Testing the largest local energy for a Morse-like well

(a) A particle on the line has H = −d²/dx² + V with V = (1/4)e^(−4x) − 6e^(−x) (ħ²/2m = 1). E₀ is its lowest energy. Put y = e^(−x) > 0, so that y′ = −y and V = y⁴/4 − 6y. Let φ > 0 have −φ′/φ = W, where W = −4y² + y − 3. Prove or refute the claim E₀ ≤ sup Hφ/φ.
(b) As in (a), with V = e^(−4x) − 6e^(−x) (which becomes y⁴ − 6y) and W = −3y² + 3y − 2.

Bounds are rounded outwards (lower ones down, upper ones up). Gaps and percentages come from the rounded numbers as printed.

(a) The local energy is U = Hφ/φ = V + W′ − W². Here
  W′ = 8y² − y and W² = 16y⁴ − 8y³ + 25y² − 6y + 9
  U = −63y⁴/4 + 8y³ − 17y² − y − 9
  −9 − U = 63y⁴/4 − 8y³ + 17y² + y = (63/4)y²(y − 16/63)² + 1007y²/63 + y ≥ 0
so sup U ≤ −9. That would bound E₀ if φ were a trial state, but it is not normalizable.

The other half of Barta's inequality, E₀ ≥ inf U, holds for any other W too, and needs no decay. With W = ay², U = (1/4 − a²)y⁴ − 2ay² − 6y, and inf U is largest near a = −0.302. For W = −y²/3,
  W′ = 2y²/3 and W² = y⁴/9
  U = 5y⁴/36 + 2y²/3 − 6y
  U + 29/4 = 5y⁴/36 + 2y²/3 − 6y + 29/4 = (y − 2)²(5y²/36 + 5y/9 + 1/9) + (20/9)(y − 7/4)² ≥ 0
so E₀ ≥ −29/4 = −7.25. That exceeds −9, so the claim is false.

Upper bound. Take ψ = χ = y^(7/2) e^(−5y/2), so that ψ′/χ = 5y/2 − 7/2. Averaging over the normalized χ², ⟨yⁿ⁺¹⟩/⟨yⁿ⟩ = (n + 7)/5, so ⟨y⟩ = 7/5, ⟨y²⟩ = 56/25 and ⟨y⁴⟩ = 1008/125. Then
  kinetic = ⟨25y²/4 − 35y/2 + 49/4⟩ = 14 − 49/2 + 49/4 = 7/4
  potential = ⟨y⁴/4 − 6y⟩ = 252/125 − 42/5 = −798/125
and E₀ ≤ 7/4 − 798/125 = −2317/500 < −4.63.

So −7.25 ≤ E₀ ≤ −4.63, a gap of 75% of the zero-point energy (3.48). Numerically (uncertified) E₀ ≈ −4.701. On the same scale the lower bound misses it by 73%, and the upper by 2.0%.

(b) Here
  W′ = 6y² − 3y and W² = 9y⁴ − 18y³ + 21y² − 12y + 4
  U = −8y⁴ + 18y³ − 15y² + 3y − 4
  −153/40 − U = 8y⁴ − 18y³ + 15y² − 3y + 7/40 = (y − 1/8)²[8(y − 1)² + 8/3] + (5/24)(y − 1/5)² ≥ 0
so sup U ≤ −153/40 = −3.825. That would bound E₀ if φ were a trial state, but it is not normalizable.

With W = by + a, U = y⁴ − b²y² − (2ab + b + 6)y − a², and inf U is largest near a = 1.77 and b = −1.98. For W = 5/3 − 2y,
  W′ = 2y and W² = 4y² − 20y/3 + 25/9
  U = y⁴ − 4y² + 8y/3 − 25/9
  U + 10/3 = y⁴ − 4y² + 8y/3 + 5/9 = y(y − 6/5)²(y + 12/5) + (8/25)(y − 37/30)² + 43/625 ≥ 0
so E₀ ≥ −10/3 > −3.334. That exceeds −153/40, so the claim is false.

Upper bound. Take ψ = χ = y² e^(−5y/2), so that ψ′/χ = 5y/2 − 2. Averaging over the normalized χ², ⟨yⁿ⁺¹⟩/⟨yⁿ⟩ = (n + 4)/5, so ⟨y⟩ = 4/5, ⟨y²⟩ = 4/5 and ⟨y⁴⟩ = 168/125. Then
  kinetic = ⟨25y²/4 − 10y + 4⟩ = 5 − 8 + 4 = 1
  potential = ⟨y⁴ − 6y⟩ = 168/125 − 24/5 = −432/125
and E₀ ≤ 1 − 432/125 = −307/125 = −2.456.

So −3.334 ≤ E₀ ≤ −2.456, a gap of 35% of the binding energy. Numerically (uncertified) E₀ ≈ −2.5030. On the same scale the lower bound misses it by 33%, and the upper by 1.9%.